What an optimal P, Q and G certificate looks like

Example 1: the radical cation of cis-diazene, in 6-31+G

H₂N₂⁺, the radical cation of cis-diazene (SMILES [H]/N=N\[H], with its heavy atoms numbered from the left). Its nuclei are fixed at these points, in Å:
H1 0 −1.365 −0.585
N2 0 −0.57 0.084
N3 0 0.57 0.084
H4 0 1.365 −0.585
We keep 11 electrons in 28 localized ROHF/6-31+G orbitals of the doublet, and freeze 4 core electrons. Filled in Hartree–Fock: 1 = σ(H1–N2), 2 = σ(N2–N3), 3 = π(N2–N3), 4 = πx(N2–N3), 5 = σ(N3–H4). Half filled: 6 = π*(N2–N3). Empty: 7 = σ*(H1–N2), 8 = πx*(N2–N3), 9 = σ*(N2–N3), 10 = σ*(N3–H4). Outer (empty, and beyond the valence shells): 11 = s on H1; 12–19 = s, s′, px, py, pz, px′, py′, pz′ on N2; 20–27 = s, s′, px, py, pz, px′, py′, pz′ on N3; 28 = s on H4.

H is the Hamiltonian in these orbitals, defined by its integrals rounded to doubles, and E₀ is its lowest doublet energy, in this finite basis and not the continuum. Energies are in millihartree, measured from the Hartree–Fock energy, rounded to −109.59595 hartree. Hartree–Fock means the solution that our iterations reach, which need not be the lowest. Bounds are proved, rounding errors included, and other numbers are only computed. The bounds are rounded outwards, and the windows between them come from the printed numbers. A solve can stop short of its optimum, usually by under 0.1 millihartree, so two solves of the same program can differ slightly.

A lower bound L comes from a semidefinite program that writes H − L as a sum of squares, plus terms that vanish at this electron number and spin. The P, Q and G conditions supply the squares O†O in which O is a sum of terms a_p a_q (P), of terms a†_p a†_q (Q), or of terms a†_p a_q and a constant (G). We take the state with S_z = S.

An upper bound comes from a trial state, for which we try two or more choices of orbitals and starting point, suggested by a rough solve of a larger program that also has squares of cubic operators, and keep the most promising. Apart from the bound, we compute the state's second-order perturbation correction, from a random sample of its terms if there are too many to sum.

A selected-CI trial state of about 1 million determinants in natural orbitals gives E₀ ≤ −245.2, and second-order perturbation theory would lower its energy by 0.23. P, Q and G give E₀ ≥ −302.8, so the window between the bounds is 57.6 wide.

Each condition splits into blocks by the spin of O. Orbitals are numbered as above, with their spins. Every term of G has its Hartree–Fock mean subtracted. A block's weight is the sum of its squared coefficients, its rank counts its orthogonal squares that weigh over 1 millihartree, and its slack is the mean of its squares in the trial state. The slacks add up to the window, apart from rounding.
block | rank | weight | slack
same-spin P | 444 | 44000 | 3.91
opposite-spin P | 480 | 54000 | 7.18
same-spin Q | 3 | 270 | 0.88
opposite-spin Q | 16 | 1600 | 4.83
spin-conserving G | 243 | 37000 | 33.57
spin-flip G | 191 | 12000 | 7.13

Let Z be a block's Gram matrix, so that its squares sum to Σ Z_AB A†B over its terms A and B. A term's weight is Z_AA. Completing the square on A splits off Z_AA O†O, with O = Σ_B (Z_AB/Z_AA) B. The bound is tight only if O nearly annihilates the ground state. If Hartree–Fock dominates that state, O is built mostly of terms that annihilate Hartree–Fock, and uses the other terms X to cancel what correlation leaves. If X is nearly orthogonal to the rest of those, its best coefficient is about −Σ_B c_B ⟨X†B⟩/⟨X†X⟩, where the c_B are the coefficients of the terms that annihilate Hartree–Fock. Below, means are in the trial state, in thousandths.

Same-spin P. Here are some of its heaviest terms.
term | orbitals | weight
a11↓ a1↓ | outer s(H1) and σ(H1–N2) | 390
a28↑ a5↑ | outer s(H4) and σ(N3–H4) | 300
a21↓ a5↓ | outer s′(N3) and σ(N3–H4) | 180
a16↓ a3↓ | outer pz(N2) and π(N2–N3) | 170
a15↓ a1↓ | outer py(N2) and σ(H1–N2) | 170
a14↓ a4↓ | outer px(N2) and πx(N2–N3) | 160
a19↓ a17↓ | outer pz′(N2) and outer px′(N2) | 160
a9↓ a2↓ | σ*(N2–N3) and σ(N2–N3) | 160

Complete the square on a11↓ a1↓. Its largest terms are these.
term B | orbitals | coefficient | ⟨B†B⟩
a11↓ a1↓ | outer s(H1) and σ(H1–N2) | 1.00 | 0.087
a7↓ a1↓ | σ*(H1–N2) and σ(H1–N2) | −0.31 | 2.3
a11↓ a3↓ | outer s(H1) and π(N2–N3) | −0.19 | 0.53
a11↓ a2↓ | outer s(H1) and σ(N2–N3) | −0.14 | 0.60
a27↓ a1↓ | outer pz′(N3) and σ(H1–N2) | −0.10 | 0.24
With only the terms that annihilate Hartree–Fock, ⟨O†O⟩ would be 0.14. With all its terms it is 0.13.

Complete the square on a28↑ a5↑. Its largest terms are these.
term B | orbitals | coefficient | ⟨B†B⟩
a28↑ a5↑ | outer s(H4) and σ(N3–H4) | 1.00 | 0.25
a28↑ a6↑ | outer s(H4) and π*(N2–N3) | 0.52 | 0.59
a10↑ a5↑ | σ*(N3–H4) and σ(N3–H4) | 0.28 | 5.9
a28↑ a3↑ | outer s(H4) and π(N2–N3) | −0.18 | 0.70
a28↑ a2↑ | outer s(H4) and σ(N2–N3) | −0.16 | 0.73
a20↑ a5↑ | outer s(N3) and σ(N3–H4) | −0.12 | 0.98
a28↑ a10↑ | outer s(H4) and σ*(N3–H4) | −0.12 | 0.028
a19↑ a5↑ | outer pz′(N2) and σ(N3–H4) | −0.11 | 0.39
With only the terms that annihilate Hartree–Fock, ⟨O†O⟩ would be 0.20. With all its terms it is 0.20.

Opposite-spin P. Here are some of its heaviest terms.
term | orbitals | weight
a11↑ a11↓ | outer s(H1) | 420
a28↑ a5↓ | outer s(H4) and σ(N3–H4) | 320
a5↑ a28↓ | σ(N3–H4) and outer s(H4) | 310
a25↑ a25↓ | outer px′(N3) | 240
a26↑ a26↓ | outer py′(N3) | 230
a18↑ a18↓ | outer py′(N2) | 230
a7↑ a11↓ | σ*(H1–N2) and outer s(H1) | 210
a23↑ a23↓ | outer py(N3) | 210

Complete the square on a11↑ a11↓. The largest term of O that doesn't annihilate Hartree–Fock is X = a1↑ a1↓, for σ(H1–N2), with ⟨X†X⟩ = 980. The largest that do are these.
term B | orbitals | coefficient | ⟨B†B⟩ | ⟨X†B⟩
a11↑ a11↓ | outer s(H1) | 1.00 | 0.26 | −13
a7↑ a7↓ | σ*(H1–N2) | 0.30 | 5.5 | −61
a1↑ a11↓ | σ(H1–N2) and outer s(H1) | −0.27 | 0.31 | 4
a11↑ a7↓ | outer s(H1) and σ*(H1–N2) | −0.20 | 0.079 | 7
a11↑ a1↓ | outer s(H1) and σ(H1–N2) | −0.19 | 0.31 | 1
a7↑ a11↓ | σ*(H1–N2) and outer s(H1) | −0.19 | 0.12 | 7
a1↑ a7↓ | σ(H1–N2) and σ*(H1–N2) | 0.14 | 5.1 | 7
These suggest −(−1.00·13 − 0.30·61 − 0.27·4 − 0.20·7 − 0.19·1 − 0.19·7 + 0.14·7)/980 = 0.035 for the coefficient of X, and the certificate has 0.047.
With only the terms that annihilate Hartree–Fock, ⟨O†O⟩ would be 1.8. With all its terms it is 0.21.

Complete the square on a25↑ a25↓. The largest term of O that doesn't annihilate Hartree–Fock is X = a4↑ a4↓, for πx(N2–N3), with ⟨X†X⟩ = 931. The largest that do are these.
term B | orbitals | coefficient | ⟨B†B⟩ | ⟨X†B⟩
a25↑ a25↓ | outer px′(N3) | 1.00 | 0.0066 | −2
a21↑ a21↓ | outer s′(N3) | 0.17 | 0.029 | −1
a22↑ a22↓ | outer px(N3) | 0.14 | 0.24 | −13
a27↑ a27↓ | outer pz′(N3) | 0.10 | 0.011 | 0
a14↑ a25↓ | outer px(N2) and outer px′(N3) | −0.08 | 0.0020 | −1
These suggest −(−1.00·2 − 0.17·1 − 0.14·13 + 0.08·1)/931 = 0.004 for the coefficient of X, and the certificate has 0.016.
With only the terms that annihilate Hartree–Fock, ⟨O†O⟩ would be 0.24. With all its terms it is 0.05.

Same-spin Q. Here are some of its heaviest terms.
term | orbitals | weight
a†8↑ a†4↑ | πx*(N2–N3) and πx(N2–N3) | 92
a†9↑ a†2↑ | σ*(N2–N3) and σ(N2–N3) | 61
a†8↑ a†2↑ | πx*(N2–N3) and σ(N2–N3) | 34
a†8↑ a†1↑ | πx*(N2–N3) and σ(H1–N2) | 13
a†10↑ a†5↑ | σ*(N3–H4) and σ(N3–H4) | 13

Complete the square on a†8↑ a†4↑. The largest term of O that doesn't annihilate Hartree–Fock is X = a†14↑ a†8↑, for outer px(N2) and πx*(N2–N3), with ⟨X†X⟩ = 947. The largest that do are these.
term B | orbitals | coefficient | ⟨B†B⟩ | ⟨X†B⟩
a†8↑ a†4↑ | πx*(N2–N3) and πx(N2–N3) | 1.00 | 6.8 | −19
a†9↑ a†2↑ | σ*(N2–N3) and σ(N2–N3) | 0.81 | 2.9 | 0
a†10↑ a†5↑ | σ*(N3–H4) and σ(N3–H4) | −0.37 | 5.1 | 0
a†7↑ a†1↑ | σ*(H1–N2) and σ(H1–N2) | −0.37 | 5.1 | 0
a†10↑ a†3↑ | σ*(N3–H4) and π(N2–N3) | 0.18 | 11.1 | 0
a†7↑ a†3↑ | σ*(H1–N2) and π(N2–N3) | 0.18 | 11.1 | 0
a†9↑ a†3↑ | σ*(N2–N3) and π(N2–N3) | −0.14 | 11.8 | 0
a†10↑ a†2↑ | σ*(N3–H4) and σ(N2–N3) | −0.14 | 10.0 | 0
These suggest −(−1.00·19)/947 = 0.020 for the coefficient of X, and the certificate has 0.020.
With only the terms that annihilate Hartree–Fock, ⟨O†O⟩ would be 7.3. With all its terms it is 6.5.

Opposite-spin Q. Here are some of its heaviest terms.
term | orbitals | weight
a†5↑ a†5↓ | σ(N3–H4) | 240
a†2↑ a†2↓ | σ(N2–N3) | 180
a†3↑ a†3↓ | π(N2–N3) | 76
a†4↑ a†4↓ | πx(N2–N3) | 72
a†6↑ a†3↓ | π*(N2–N3) and π(N2–N3) | 56
a†2↑ a†4↓ | σ(N2–N3) and πx(N2–N3) | 46
a†2↑ a†3↓ | σ(N2–N3) and π(N2–N3) | 39
a†4↑ a†2↓ | πx(N2–N3) and σ(N2–N3) | 38

Complete the square on a†5↑ a†5↓. The largest term of O that doesn't annihilate Hartree–Fock is X = a†8↑ a†8↓, for πx*(N2–N3), with ⟨X†X⟩ = 937. The largest that do are these.
term B | orbitals | coefficient | ⟨B†B⟩ | ⟨X†B⟩
a†5↑ a†5↓ | σ(N3–H4) | 1.00 | 6.6 | −23
a†4↑ a†4↓ | πx(N2–N3) | 0.21 | 26.9 | −150
a†3↑ a†3↓ | π(N2–N3) | 0.18 | 4.8 | −18
a†2↑ a†2↓ | σ(N2–N3) | 0.18 | 2.7 | −8
a†6↑ a†6↓ | π*(N2–N3) | 0.12 | 12.7 | 0
a†6↑ a†3↓ | π*(N2–N3) and π(N2–N3) | −0.12 | 4.6 | 0
a†8↑ a†4↓ | πx*(N2–N3) and πx(N2–N3) | −0.11 | 16.4 | 0
a†3↑ a†6↓ | π(N2–N3) and π*(N2–N3) | −0.09 | 8.8 | 0
These suggest −(−1.00·23 − 0.21·150 − 0.18·18 − 0.18·8)/937 = 0.063 for the coefficient of X, and the certificate has 0.100.
With only the terms that annihilate Hartree–Fock, ⟨O†O⟩ would be 12.1. With all its terms it is 3.9.

Spin-conserving G. Here are some of its heaviest terms.
term | orbitals | weight
a†2↓ a9↓ | σ*(N2–N3) → σ(N2–N3) | 520
a†2↑ a9↑ | σ*(N2–N3) → σ(N2–N3) | 510
a†1↓ a11↓ | outer s(H1) → σ(H1–N2) | 480
a†5↑ a28↑ | outer s(H4) → σ(N3–H4) | 370
a†1↓ a7↓ | σ*(H1–N2) → σ(H1–N2) | 370
a†1↑ a7↑ | σ*(H1–N2) → σ(H1–N2) | 260
a†1↓ a13↓ | outer s′(N2) → σ(H1–N2) | 250
a†5↓ a21↓ | outer s′(N3) → σ(N3–H4) | 250

Complete the square on a†2↓ a9↓. The largest term of O that doesn't annihilate Hartree–Fock is X = a†8↑ a4↑, for πx(N2–N3) → πx*(N2–N3), with ⟨X†X⟩ = 943. The largest that do are these.
term B | orbitals | coefficient | ⟨B†B⟩ | ⟨X†B⟩
a†2↓ a9↓ | σ*(N2–N3) → σ(N2–N3) | 1.00 | 7.1 | −43
a†2↑ a9↑ | σ*(N2–N3) → σ(N2–N3) | 0.74 | 7.7 | −22
a†4↓ a8↓ | πx*(N2–N3) → πx(N2–N3) | 0.30 | 36.5 | −150
a†3↓ a6↓ | π*(N2–N3) → π(N2–N3) | 0.27 | 25.3 | −105
a†4↑ a8↑ | πx*(N2–N3) → πx(N2–N3) | 0.25 | 43.5 | 0
a†2↓ a21↓ | outer s′(N3) → σ(N2–N3) | −0.23 | 0.080 | 1
These suggest −(−1.00·43 − 0.74·22 − 0.30·150 − 0.27·105 − 0.23·1)/943 = 0.141 for the coefficient of X, and the certificate has 0.176.
With only the terms that annihilate Hartree–Fock, ⟨O†O⟩ would be 112. With all its terms it is 2.8.

Complete the square on a†1↓ a13↓. The largest term of O that doesn't annihilate Hartree–Fock is X = a†7↑ a1↑, for σ(H1–N2) → σ*(H1–N2), with ⟨X†X⟩ = 982. The largest that do are these.
term B | orbitals | coefficient | ⟨B†B⟩ | ⟨X†B⟩
a†1↓ a13↓ | outer s′(N2) → σ(H1–N2) | 1.00 | 0.32 | 10
a†1↑ a13↑ | outer s′(N2) → σ(H1–N2) | 0.58 | 0.34 | 0
a†1↓ a15↓ | outer py(N2) → σ(H1–N2) | 0.51 | 0.54 | 8
a†1↓ a7↓ | σ*(H1–N2) → σ(H1–N2) | −0.42 | 7.6 | −61
a†1↑ a7↑ | σ*(H1–N2) → σ(H1–N2) | −0.40 | 7.1 | 0
a†1↓ a12↓ | outer s(N2) → σ(H1–N2) | −0.38 | 0.69 | −5
a†1↓ a18↓ | outer py′(N2) → σ(H1–N2) | −0.36 | 0.17 | −7
a†3↓ a19↓ | outer pz′(N2) → π(N2–N3) | 0.35 | 0.19 | 3
These suggest −(1.00·10 + 0.51·8 + 0.42·61 + 0.38·5 + 0.36·7 + 0.35·3)/982 = −0.046 for the coefficient of X, and the certificate has −0.079.
With only the terms that annihilate Hartree–Fock, ⟨O†O⟩ would be 40.5. With all its terms it is 1.3.

Spin-flip G. Here are some of its heaviest terms.
term | orbitals | weight
a†5↓ a28↑ | outer s(H4) → σ(N3–H4) | 280
a†5↑ a28↓ | outer s(H4) → σ(N3–H4) | 280
a†1↑ a1↓ | σ(H1–N2) | 150
a†5↑ a5↓ | σ(N3–H4) | 150
a†2↓ a9↑ | σ*(N2–N3) → σ(N2–N3) | 150
a†1↓ a7↑ | σ*(H1–N2) → σ(H1–N2) | 120
a†2↑ a9↓ | σ*(N2–N3) → σ(N2–N3) | 100
a†1↑ a7↓ | σ*(H1–N2) → σ(H1–N2) | 86

Complete the square on a†5↓ a28↑. The largest term of O that doesn't annihilate Hartree–Fock is X = a†10↓ a5↑, for σ(N3–H4) → σ*(N3–H4), with ⟨X†X⟩ = 983. The largest that do are these.
term B | orbitals | coefficient | ⟨B†B⟩ | ⟨X†B⟩
a†5↓ a28↑ | outer s(H4) → σ(N3–H4) | 1.00 | 0.47 | 7
a†5↓ a10↑ | σ*(N3–H4) → σ(N3–H4) | 0.29 | 6.6 | 61
a†5↓ a26↑ | outer py′(N3) → σ(N3–H4) | −0.25 | 0.095 | 7
a†5↓ a27↑ | outer pz′(N3) → σ(N3–H4) | 0.18 | 0.085 | −4
a†3↓ a28↑ | outer s(H4) → π(N2–N3) | −0.16 | 0.10 | −1
a†5↓ a23↑ | outer py(N3) → σ(N3–H4) | 0.13 | 0.51 | −8
a†28↓ a28↑ | outer s(H4) | −0.13 | 0.53 | 0
a†5↓ a19↑ | outer pz′(N2) → σ(N3–H4) | −0.12 | 0.019 | −2
These suggest −(1.00·7 + 0.29·61 − 0.25·7 − 0.18·4 + 0.16·1 − 0.13·8 + 0.12·2)/983 = −0.022 for the coefficient of X, and the certificate has −0.027.
With only the terms that annihilate Hartree–Fock, ⟨O†O⟩ would be 1.4. With all its terms it is 0.18.

Complete the square on a†2↓ a9↑. The largest term of O that doesn't annihilate Hartree–Fock is X = a†8↓ a4↑, for πx(N2–N3) → πx*(N2–N3), with ⟨X†X⟩ = 936. The largest that do are these.
term B | orbitals | coefficient | ⟨B†B⟩ | ⟨X†B⟩
a†2↓ a9↑ | σ*(N2–N3) → σ(N2–N3) | 1.00 | 3.3 | 19
a†2↓ a21↑ | outer s′(N3) → σ(N2–N3) | −0.30 | 0.061 | 0
a†2↓ a13↑ | outer s′(N2) → σ(N2–N3) | 0.30 | 0.061 | 0
a†5↓ a10↑ | σ*(N3–H4) → σ(N3–H4) | −0.27 | 6.6 | −18
a†1↓ a7↑ | σ*(H1–N2) → σ(H1–N2) | −0.27 | 6.6 | −18
a†4↓ a14↑ | outer px(N2) → πx(N2–N3) | −0.22 | 0.63 | −7
These suggest −(1.00·19 + 0.27·18 + 0.27·18 + 0.22·7)/936 = −0.032 for the coefficient of X, and the certificate has −0.082.
With only the terms that annihilate Hartree–Fock, ⟨O†O⟩ would be 12.9. With all its terms it is 2.3.

Example 2: NC···Cl···H with Cl 2.19 Å from C and 1.74 Å from H (doublet), in 6-31+G

The definitions and methods carry over from above, with every symbol now referring to this example.

The reacting complex NC···Cl···H, with Cl 2.19 Å from C and 1.74 Å from H, in a straight line. Its nuclei are fixed at these points, in Å:
Cl 0 0 1.119
C 0 0 −1.071
N 0 0 −2.208
H 0 0 2.859
We keep 17 electrons in 38 localized ROHF/6-31+G orbitals of the doublet, and freeze 14 core electrons. Filled in Hartree–Fock: 1 = s(Cl), 2 = px(Cl), 3 = py(Cl), 4 = σ(Cl–H), 5 = σ(C–N), 6 = πx(C–N), 7 = πy(C–N), 8 = sp(N). Half filled: 9 = sp(C) + s(H). Empty: 10 = σ*(Cl–H), 11 = σ*(C–N), 12 = πx*(C–N), 13 = πy*(C–N). Outer (empty, and beyond the valence shells): 14–21 = s, s′, px, py, pz, px′, py′, pz′ on Cl; 22–29 = s, s′, px, py, pz, px′, py′, pz′ on C; 30–37 = s, s′, px, py, pz, px′, py′, pz′ on N; 38 = s on H.

Energies are in millihartree, measured from the Hartree–Fock energy, rounded to −552.10734 hartree.

A selected-CI trial state of about 1 million determinants in natural orbitals gives E₀ ≤ −310.8, and second-order perturbation theory would lower its energy by 3.1. P, Q and G give E₀ ≥ −393.1, so the window between the bounds is 82.3 wide.

block | rank | weight | slack
same-spin P | 719 | 38000 | 6.10
opposite-spin P | 789 | 48000 | 11.59
same-spin Q | 12 | 370 | 1.09
opposite-spin Q | 33 | 2400 | 7.00
spin-conserving G | 418 | 41000 | 46.11
spin-flip G | 327 | 13000 | 10.34

Same-spin P. Here are some of its heaviest terms.
term | orbitals | weight
a38↑ a4↑ | outer s(H) and σ(Cl–H) | 310
a31↑ a8↑ | outer s′(N) and sp(N) | 290
a31↓ a8↓ | outer s′(N) and sp(N) | 260
a30↑ a8↑ | outer s(N) and sp(N) | 210
a11↓ a5↓ | σ*(C–N) and σ(C–N) | 210
a38↓ a4↓ | outer s(H) and σ(Cl–H) | 200
a34↓ a8↓ | outer pz(N) and sp(N) | 200
a30↓ a8↓ | outer s(N) and sp(N) | 200

Complete the square on a38↑ a4↑. Its largest terms are these.
term B | orbitals | coefficient | ⟨B†B⟩
a38↑ a4↑ | outer s(H) and σ(Cl–H) | 1.00 | 0.71
a38↑ a9↑ | outer s(H) and sp(C) + s(H) | 0.68 | 0.43
a38↑ a10↑ | outer s(H) and σ*(Cl–H) | −0.58 | 0.032
a10↑ a4↑ | σ*(Cl–H) and σ(Cl–H) | 0.16 | 73.8
a38↑ a1↑ | outer s(H) and s(Cl) | 0.14 | 1.0
a10↑ a9↑ | σ*(Cl–H) and sp(C) + s(H) | 0.12 | 39.7
a38↑ a18↑ | outer s(H) and outer pz(Cl) | −0.11 | 0.0014
a21↑ a4↑ | outer pz′(Cl) and σ(Cl–H) | −0.10 | 0.36
With only the terms that annihilate Hartree–Fock, ⟨O†O⟩ would be 0.06. With all its terms it is 0.05.

Complete the square on a34↓ a8↓. Its largest terms are these.
term B | orbitals | coefficient | ⟨B†B⟩
a34↓ a8↓ | outer pz(N) and sp(N) | 1.00 | 0.75
a31↓ a8↓ | outer s′(N) and sp(N) | 0.64 | 0.19
a37↓ a8↓ | outer pz′(N) and sp(N) | −0.38 | 0.15
a30↓ a8↓ | outer s(N) and sp(N) | −0.37 | 0.47
a22↓ a8↓ | outer s(C) and sp(N) | −0.21 | 0.99
a29↓ a8↓ | outer pz′(C) and sp(N) | 0.17 | 0.51
a26↓ a8↓ | outer pz(C) and sp(N) | 0.13 | 0.80
a34↓ a5↓ | outer pz(N) and σ(C–N) | −0.12 | 2.6
With only the terms that annihilate Hartree–Fock, ⟨O†O⟩ would be 0.44. With all its terms it is 0.44.

Opposite-spin P. Here are some of its heaviest terms.
term | orbitals | weight
a38↑ a38↓ | outer s(H) | 610
a10↑ a38↓ | σ*(Cl–H) and outer s(H) | 330
a4↑ a38↓ | σ(Cl–H) and outer s(H) | 260
a38↑ a10↓ | outer s(H) and σ*(Cl–H) | 250
a34↑ a34↓ | outer pz(N) | 220
a38↑ a4↓ | outer s(H) and σ(Cl–H) | 190
a8↑ a31↓ | sp(N) and outer s′(N) | 190
a37↑ a37↓ | outer pz′(N) | 180

Complete the square on a38↑ a38↓. The largest term of O that doesn't annihilate Hartree–Fock is X = a4↑ a4↓, for σ(Cl–H), with ⟨X†X⟩ = 897. The largest that do are these.
term B | orbitals | coefficient | ⟨B†B⟩ | ⟨X†B⟩
a38↑ a38↓ | outer s(H) | 1.00 | 0.10 | −8
a10↑ a38↓ | σ*(Cl–H) and outer s(H) | 0.49 | 0.072 | 4
a38↑ a10↓ | outer s(H) and σ*(Cl–H) | 0.37 | 0.048 | 0
a4↑ a38↓ | σ(Cl–H) and outer s(H) | −0.27 | 0.37 | −12
a10↑ a10↓ | σ*(Cl–H) | 0.22 | 25.1 | −125
These suggest −(−1.00·8 + 0.49·4 + 0.27·12 − 0.22·125)/897 = 0.034 for the coefficient of X, and the certificate has 0.042.
With only the terms that annihilate Hartree–Fock, ⟨O†O⟩ would be 2.0. With all its terms it is 0.06.

Complete the square on a38↑ a4↓. The largest term of O that doesn't annihilate Hartree–Fock is X = a4↑ a4↓, for σ(Cl–H), with ⟨X†X⟩ = 897. The largest that do are these.
term B | orbitals | coefficient | ⟨B†B⟩ | ⟨X†B⟩
a38↑ a4↓ | outer s(H) and σ(Cl–H) | 1.00 | 0.57 | 1
a38↑ a10↓ | outer s(H) and σ*(Cl–H) | −0.78 | 0.048 | 0
a38↑ a38↓ | outer s(H) | −0.65 | 0.10 | −8
a38↑ a9↓ | outer s(H) and sp(C) + s(H) | 0.48 | 0.39 | 10
a10↑ a10↓ | σ*(Cl–H) | −0.29 | 25.1 | −125
a10↑ a4↓ | σ*(Cl–H) and σ(Cl–H) | 0.25 | 49.1 | −104
a10↑ a38↓ | σ*(Cl–H) and outer s(H) | −0.25 | 0.072 | 4
These suggest −(1.00·1 + 0.65·8 + 0.48·10 + 0.29·125 − 0.25·104 − 0.25·4)/897 = −0.023 for the coefficient of X, and the certificate has −0.039.
With only the terms that annihilate Hartree–Fock, ⟨O†O⟩ would be 2.1. With all its terms it is 0.10.

Same-spin Q. Here are some of its heaviest terms.
term | orbitals | weight
a†10↑ a†4↑ | σ*(Cl–H) and σ(Cl–H) | 63
a†10↑ a†1↑ | σ*(Cl–H) and s(Cl) | 42
a†3↓ a†2↓ | py(Cl) and px(Cl) | 35
a†3↑ a†2↑ | py(Cl) and px(Cl) | 24
a†11↑ a†5↑ | σ*(C–N) and σ(C–N) | 22
a†9↓ a†1↓ | sp(C) + s(H) and s(Cl) | 21
a†10↓ a†1↓ | σ*(Cl–H) and s(Cl) | 21
a†9↓ a†4↓ | sp(C) + s(H) and σ(Cl–H) | 18

Complete the square on a†10↑ a†4↑. The largest term of O that doesn't annihilate Hartree–Fock is X = a†21↑ a†10↑, for outer pz′(Cl) and σ*(Cl–H), with ⟨X†X⟩ = 889. The largest that do are these.
term B | orbitals | coefficient | ⟨B†B⟩ | ⟨X†B⟩
a†10↑ a†4↑ | σ*(Cl–H) and σ(Cl–H) | 1.00 | 3.3 | 7
a†14↑ a†1↑ | outer s(Cl) and s(Cl) | −0.29 | 3.1 | 0
a†29↑ a†1↑ | outer pz′(C) and s(Cl) | −0.15 | 4.4 | 0
a†10↑ a†1↑ | σ*(Cl–H) and s(Cl) | 0.15 | 2.7 | −2
a†17↑ a†3↑ | outer py(Cl) and py(Cl) | −0.14 | 2.3 | 0
a†16↑ a†2↑ | outer px(Cl) and px(Cl) | −0.14 | 2.3 | 0
These suggest −(1.00·7 − 0.15·2)/889 = −0.008 for the coefficient of X, and the certificate has −0.022.
With only the terms that annihilate Hartree–Fock, ⟨O†O⟩ would be 3.4. With all its terms it is 2.3.

Opposite-spin Q. Here are some of its heaviest terms.
term | orbitals | weight
a†8↑ a†8↓ | sp(N) | 280
a†1↑ a†1↓ | s(Cl) | 280
a†5↑ a†5↓ | σ(C–N) | 140
a†2↑ a†2↓ | px(Cl) | 130
a†1↑ a†3↓ | s(Cl) and py(Cl) | 79
a†2↑ a†1↓ | px(Cl) and s(Cl) | 68
a†1↑ a†4↓ | s(Cl) and σ(Cl–H) | 63
a†2↑ a†3↓ | px(Cl) and py(Cl) | 48

Complete the square on a†8↑ a†8↓. The largest term of O that doesn't annihilate Hartree–Fock is X = a†13↑ a†13↓, for πy*(C–N), with ⟨X†X⟩ = 939. The largest that do are these.
term B | orbitals | coefficient | ⟨B†B⟩ | ⟨X†B⟩
a†8↑ a†8↓ | sp(N) | 1.00 | 8.0 | −41
a†8↑ a†5↓ | sp(N) and σ(C–N) | 0.20 | 0.85 | 3
a†5↑ a†8↓ | σ(C–N) and sp(N) | 0.18 | 0.99 | 3
a†6↑ a†6↓ | πx(C–N) | 0.18 | 19.3 | −11
a†7↑ a†7↓ | πy(C–N) | 0.18 | 19.3 | −124
a†5↑ a†5↓ | σ(C–N) | 0.16 | 2.3 | −11
These suggest −(−1.00·41 + 0.20·3 + 0.18·3 − 0.18·11 − 0.18·124 − 0.16·11)/939 = 0.070 for the coefficient of X, and the certificate has 0.109.
With only the terms that annihilate Hartree–Fock, ⟨O†O⟩ would be 14.3. With all its terms it is 6.2.

Spin-conserving G. Here are some of its heaviest terms.
term | orbitals | weight
a†5↑ a11↑ | σ*(C–N) → σ(C–N) | 440
a†5↓ a11↓ | σ*(C–N) → σ(C–N) | 420
a†4↑ a38↑ | outer s(H) → σ(Cl–H) | 290
a†8↑ a31↑ | outer s′(N) → sp(N) | 270
a†8↓ a31↓ | outer s′(N) → sp(N) | 240
a†8↑ a30↑ | outer s(N) → sp(N) | 230
a†5↓ a5↓ | σ(C–N) | 220
a†8↓ a30↓ | outer s(N) → sp(N) | 220

Complete the square on a†5↑ a11↑. The largest term of O that doesn't annihilate Hartree–Fock is X = a†12↓ a6↓, for πx(C–N) → πx*(C–N), with ⟨X†X⟩ = 950. The largest that do are these.
term B | orbitals | coefficient | ⟨B†B⟩ | ⟨X†B⟩
a†5↑ a11↑ | σ*(C–N) → σ(C–N) | 1.00 | 5.2 | −34
a†5↓ a11↓ | σ*(C–N) → σ(C–N) | 0.69 | 5.1 | −16
a†9↑ a11↑ | σ*(C–N) → sp(C) + s(H) | −0.31 | 2.6 | 14
a†6↑ a12↑ | πx*(C–N) → πx(C–N) | 0.31 | 33.8 | −124
a†7↑ a13↑ | πy*(C–N) → πy(C–N) | 0.31 | 33.8 | −77
These suggest −(−1.00·34 − 0.69·16 − 0.31·14 − 0.31·124 − 0.31·77)/950 = 0.118 for the coefficient of X, and the certificate has 0.166.
With only the terms that annihilate Hartree–Fock, ⟨O†O⟩ would be 115. With all its terms it is 4.7.

Complete the square on a†8↑ a31↑. The largest term of O that doesn't annihilate Hartree–Fock is X = a†34↓ a8↓, for sp(N) → outer pz(N), with ⟨X†X⟩ = 965. The largest that do are these.
term B | orbitals | coefficient | ⟨B†B⟩ | ⟨X†B⟩
a†8↑ a31↑ | outer s′(N) → sp(N) | 1.00 | 0.28 | −4
a†8↓ a31↓ | outer s′(N) → sp(N) | 0.63 | 0.19 | 0
a†8↑ a34↑ | outer pz(N) → sp(N) | 0.48 | 2.5 | −23
a†8↑ a30↑ | outer s(N) → sp(N) | −0.44 | 3.8 | 16
a†8↑ a37↑ | outer pz′(N) → sp(N) | −0.43 | 0.12 | 4
a†8↓ a34↓ | outer pz(N) → sp(N) | 0.38 | 2.3 | 0
These suggest −(−1.00·4 − 0.48·23 − 0.44·16 − 0.43·4)/965 = 0.025 for the coefficient of X, and the certificate has 0.060.
With only the terms that annihilate Hartree–Fock, ⟨O†O⟩ would be 38.9. With all its terms it is 1.7.

Spin-flip G. Here are some of its heaviest terms.
term | orbitals | weight
a†4↑ a38↓ | outer s(H) → σ(Cl–H) | 190
a†10↑ a38↓ | outer s(H) → σ*(Cl–H) | 150
a†5↓ a11↑ | σ*(C–N) → σ(C–N) | 140
a†38↑ a38↓ | outer s(H) | 120
a†4↓ a38↑ | outer s(H) → σ(Cl–H) | 120
a†8↑ a31↓ | outer s′(N) → sp(N) | 110
a†5↑ a11↓ | σ*(C–N) → σ(C–N) | 110
a†1↑ a1↓ | s(Cl) | 100

Complete the square on a†4↑ a38↓. The largest term of O that doesn't annihilate Hartree–Fock is X = a†10↑ a4↓, for σ(Cl–H) → σ*(Cl–H), with ⟨X†X⟩ = 867. The largest that do are these.
term B | orbitals | coefficient | ⟨B†B⟩ | ⟨X†B⟩
a†4↑ a38↓ | outer s(H) → σ(Cl–H) | 1.00 | 0.12 | −4
a†9↑ a38↓ | outer s(H) → sp(C) + s(H) | 0.59 | 0.086 | 3
a†38↑ a38↓ | outer s(H) | −0.38 | 0.38 | 0
a†10↑ a38↓ | outer s(H) → σ*(Cl–H) | −0.35 | 0.42 | −12
a†1↑ a38↓ | outer s(H) → s(Cl) | 0.16 | 0.027 | 2
a†18↑ a38↓ | outer s(H) → outer pz(Cl) | −0.13 | 0.48 | 0
These suggest −(−1.00·4 + 0.59·3 + 0.35·12 + 0.16·2)/867 = −0.003 for the coefficient of X, and the certificate has −0.021.
With only the terms that annihilate Hartree–Fock, ⟨O†O⟩ would be 0.76. With all its terms it is 0.05.

Complete the square on a†1↑ a1↓. The largest term of O that doesn't annihilate Hartree–Fock is X = a†10↑ a4↓, for σ(Cl–H) → σ*(Cl–H), with ⟨X†X⟩ = 867. The largest that do are these.
term B | orbitals | coefficient | ⟨B†B⟩ | ⟨X†B⟩
a†1↑ a1↓ | s(Cl) | 1.00 | 3.2 | 0
a†5↑ a5↓ | σ(C–N) | −0.31 | 7.2 | 0
a†15↑ a15↓ | outer s′(Cl) | 0.28 | 0.39 | 0
a†14↑ a15↓ | outer s′(Cl) → outer s(Cl) | −0.24 | 0.37 | 0
a†4↑ a4↓ | σ(Cl–H) | 0.24 | 19.0 | 104
a†14↑ a14↓ | outer s(Cl) | 0.24 | 1.8 | 0
a†11↑ a11↓ | σ*(C–N) | −0.21 | 5.7 | 0
a†4↑ a10↓ | σ*(Cl–H) → σ(Cl–H) | 0.20 | 19.4 | 125
These suggest −(0.24·104 + 0.20·125)/867 = −0.058 for the coefficient of X, and the certificate has −0.071.
With only the terms that annihilate Hartree–Fock, ⟨O†O⟩ would be 7.8. With all its terms it is 2.8.